Intermediate Hamiltonians for the Pöschl–Teller well in two dimensions

In the continuum in two dimensions, H = −∇² + V(r) (ħ = 1, mass ½), with V(r) = −42 sech²(r). Bound the lowest level E with m = 0 and with |m| = 1, by splitting off a solvable Coulomb Hamiltonian H₀ and projecting the rest on N functions. Errors, in brackets, are relative to the binding energy.

Bounds are rounded outwards (lower ones down, upper ones up), and the Sturmians' κ and Z in the safe direction. Errors come from the printed numbers.

Write H = H₀ + W with W > 0. By Cauchy–Schwarz, W ≥ Σ|i⟩(B⁻¹)ᵢⱼ⟨j| for any N functions, where Bᵢⱼ = ⟨i|1/W|j⟩. Bazley takes H₀'s lowest eigenstates, so the levels are bounded below by those of an N×N matrix, but capped at the first level of H₀ that is left out. Ritz's upper bound uses ⟨i|W|j⟩ in place of B⁻¹. Integrals and eigenvalues are enclosed in interval arithmetic, and errors are measured from the middle of a validated node count's interval. The tables give that matrix's lowest eigenvalue, the cap, and the resulting bounds.

For m = 0, −30.3303065 < E < −30.3303063, and the next level is between −12.33 and −12.32. The base potential −20/r leaves W = 20/r − 42 sech²(r). H₀'s levels begin −400, −400/9 and −16, and its first two reduced radial functions are √r e^(−20r) and (1 − 40r/3)√r e^(−20r/3). In the first, ⟨1/W⟩ ≈ 0.00299815, whose inverse 333.539 replaces ⟨W⟩ ≈ 758.156. For N = 2, with normalized functions, B ≈ [[0.00299815, −0.00150399], [−0.00150399, 0.0871944]] and B⁻¹ ≈ [[336.450, 5.80333], [5.80333, 11.5687]].
N | matrix's lowest | cap | lower | Ritz | lower, next level
1 | −66.46 | −400/9 | −66.5 (119%) | 359 (1280%) | −44.5 (261%)
2 | −64.61 | −16 | −64.7 (113%) | −26.8 (12%) | −31.9 (159%)
3 | −63.84 | −400/49 | −63.9 (111%) | −27.9 (8.0%) | −28.2 (129%)
4 | −63.62 | −400/81 | −63.7 (110%) | −28.1 (7.4%) | −27.1 (120%)
6 | −63.48 | −400/169 | −63.5 (109%) | −28.2 (7.0%) | −26.5 (115%)

Bound Coulomb states are not complete, but the Sturmians Sₙ, which are √r e^(−κr) times Laguerre polynomials orthonormal in the weight 1/r, are. With a base −Z/r, they make H₀ + κ² diagonal, with entries 2κ(n + 0.5) − Z for n = 0, 1, …. Projecting W on Sₙ/r then proves E ≥ −κ² if that diagonal plus B⁻¹ is positive, and no omitted entry is negative. Any Z ≥ 19 keeps W positive, and Z is taken about as large as the omitted entries allow. The Ritz column uses its own κ, at which −κ² is its result. For N = 1, κ = 6.67 and Z = 20 give the entries −13.33 and 0.01, and B⁻¹ ≈ 16.1221 lifts the first to 2.8. For N = 2, κ = 5.511 and Z = 27.5 give the entries −21.989, −10.967 and 0.055. Then B ≈ [[0.04305546, −0.008354737], [−0.008354737, 0.06235508]], and the sum [[1.85684, 3.19502], [3.19502, 5.49828]] has determinant 0.0013.
N | κ | Z | lower | Sturmian Ritz | time
1 | 6.67 | 20 | −44.5 (47%) | −19.5 (36%) | 0.1 s
2 | 5.511 | 27.5 | −30.372 (0.14%) | −29.2 (3.7%) | 0.4 s
3 | 5.508 | 38 | −30.3381 (0.026%) | −30.306 (0.080%) | 0.6 s
4 | 5.507366 | 49 | −30.33109 (0.0026%) | −30.314 (0.054%) | 0.9 s
6 | 5.5072993 | 71 | −30.330346 (0.00013%) | −30.33016 (0.00048%) | 1.5 s
From below, one Sturmian beats the best result with six bound states.

For |m| = 1, −20.0201222 < E < −20.0201221, and the next level is between −6.058 and −6.057. With the base −20/r, H₀'s levels begin −400/9, −16 and −400/49, and its first two reduced radial functions are r^(3/2) e^(−20r/3) and (1 − 8r/3)r^(3/2) e^(−4r). In the first, ⟨1/W⟩ ≈ 0.0639918, whose inverse 15.6270 replaces ⟨W⟩ ≈ 51.0012. For N = 2, with normalized functions, B ≈ [[0.0639918, −0.0787771], [−0.0787771, 0.376043]] and B⁻¹ ≈ [[21.0576, 4.41135], [4.41135, 3.58340]].
N | matrix's lowest | cap | lower | Ritz | lower, next level
1 | −28.82 | −16 | −28.9 (44%) | 6.6 (133%) | −16.00 (164%)
2 | −24.94 | −400/49 | −25.0 (25%) | −18.3 (8.6%) | −10.87 (79%)
3 | −23.88 | −400/81 | −23.9 (19%) | −18.9 (5.6%) | −10.84 (79%)
4 | −23.47 | −400/121 | −23.5 (17%) | −19.12 (4.5%) | −10.79 (78%)
6 | −23.15 | −16/9 | −23.2 (16%) | −19.25 (3.8%) | −10.72 (77%)

The deeper base −67/r, tuned for N = 6, has the levels −4489/9, −179.56 and −4489/49. In its lowest state, ⟨1/W⟩ ≈ 0.001436722, whose inverse 696.029 replaces ⟨W⟩ ≈ 955.971. For N = 2, with normalized functions, B ≈ [[0.001436722, −0.0005874851], [−0.0005874851, 0.004859028]] and B⁻¹ ≈ [[732.230, 88.5309], [88.5309, 216.506]].
N | matrix's lowest | cap | lower | Ritz | lower, next level
1 | 197.3 | −179.56 | −180 (799%) | 458 (2390%) | −180 (2870%)
2 | 2.94 | −4489/49 | −91.7 (358%) | 15.8 (179%) | −91.7 (1410%)
3 | −18.60 | −4489/81 | −55.5 (177%) | −17.3 (14%) | −55.5 (816%)
4 | −20.02915 | −4489/121 | −37.1 (85%) | −20.007 (0.066%) | −37.1 (512%)
6 | −20.02929 | −4489/225 | −20.0293 (0.046%) | −20.009 (0.056%) | −20.0 (230%)
The cap sets the lower bound on E at N = 1, 2, 3 and 4.

With Sturmians, the entries are 2κ(n + 1.5) − Z. For N = 1, κ = 4.506 and Z = 22.5 give the entries −8.982 and 0.03, and B⁻¹ ≈ 8.98287 lifts the first to 0.00087. For N = 2, κ = 4.4818 and Z = 31 give the entries −17.5546, −8.591 and 0.3726. Then B ≈ [[0.05403262, −0.01255477], [−0.01255477, 0.06262735]], and the sum [[1.85692, 3.89139], [3.89139, 8.15656]] has determinant 0.0032.
N | κ | Z | lower | Sturmian Ritz | time
1 | 4.506 | 22.5 | −20.31 (1.4%) | −16.3 (19%) | 0.2 s
2 | 4.4818 | 31 | −20.087 (0.33%) | −19.89 (0.65%) | 0.4 s
3 | 4.47523 | 40 | −20.0277 (0.038%) | −19.90 (0.60%) | 0.7 s
4 | 4.474482 | 49 | −20.02099 (0.0043%) | −20.003 (0.086%) | 0.8 s
6 | 4.4743921 | 67 | −20.020185 (0.00031%) | −20.0186 (0.0076%) | 1.3 s
From below, three Sturmians beat the best result with six bound states.